Quantum Max Cut on a bipartite graph with 7 vertices and 8 edges

On 7 qubits, hᵢⱼ = (1 − SWAPᵢⱼ)/2 projects on a singlet. Bound the top eigenvalue λ of Σ hᵢⱼ over the 8 edges 1–2, 2–3, 2–5, 2–6, 3–4, 4–5, 4–6, 4–7.

Bounds are rounded outwards (lower ones down, upper ones up). Percentages come from the printed bounds, and the share of λ that the cut achieves is rounded down.

Any state's score bounds λ from below. A maximum cut, {1,3,5,6,7} | {2,4}, takes every edge, and scores 8/2 as a product state. Singlets on the matching 2–6, 4–7 leave 1/4 on the other edges, and score 2 + 6/4 = 3.5.

From above, a star of d edges has Σh ≤ (d+1)/2, so the positive parts of 2⟨h⟩ − 1 form a fractional matching. Its dual, yᵢ + yⱼ ≥ 1 with y = 1 on {2,4} (0 elsewhere), gives λ ≤ (8 + 2)/2 = 5.

Squares of Hermitian operators are nonnegative, and expand by h² = h and {hᵢⱼ, hᵢₖ} = (hᵢⱼ + hᵢₖ − hⱼₖ)/2. Images are under the 12 symmetries generated by (5 6), (3 5) and (1 7)(2 4).
  (5 − 2(h₁₂ + h₂₃ + h₂₅ + h₂₆))² = 25 − 10(h₁₂ + h₂₃ + h₂₅ + h₂₆) − 2(h₁₃ + h₁₅ + h₁₆ + h₃₅ + h₃₆ + h₅₆), weight 1, 2 images
The weighted sum is ≥ 0, with constant 2×25 = 50. Dropping non-edges, each coefficient of −h should reach 10:
  1–2, 4–7: 10
  2–3, 2–5, 2–6, 3–4, 4–5, 4–6: 10
So λ ≤ 50/10 = 5.

Diagonalization certifies 4.96689 ≤ λ ≤ 4.96690. Measured from the lower end, the stars are 0.67% off and these squares 0.67%. At level k of a hierarchy, a semidefinite program finds the best sum of squares of degree-k polynomials in Paulis or swaps:
  Pauli level 1 (7 moments): λ ≤ 8.0001, 61% off
  swap level 1 (26 moments): λ ≤ 4.9734, 0.13% off
  Pauli level 2 (26 moments): λ ≤ 4.9699, 0.061% off
  swap level 2 (41 moments, 0.2 s): λ ≤ 4.96690, <0.001% off

Uncertified ⟨h⟩ at swap level 1 (in brackets, the top eigenstate), for one edge of each symmetry class: 0.63 (0.63) on 1–2, 0.62 (0.62) on 2–3.

Total spin 7/2 scores 0. For each lower total spin S, the top eigenvalue, and its bound from swap level 1 with ⟨hS²⟩ = S(S+1)⟨h⟩ imposed:
  S = 5/2, irrep [6,1], dimension 7 − 1 = 6: x/2 ≈ 2.896, where x² − 7x + 7 = 0; bound 2.896
  S = 3/2, irrep [5,2], dimension 21 − 7 = 14: x/2 ≈ 4.967, where x³ − 18x² + 91x − 108 = 0; bound 4.973
  S = 1/2, irrep [4,3], dimension 35 − 21 = 14: x/2 ≈ 4.596, where x² − 13x + 35 = 0; bound 4.604
Only S = 3/2 has a bound reaching λ.

By the printed squares alone, the cut achieves 4/5 ≥ 80.0% of λ.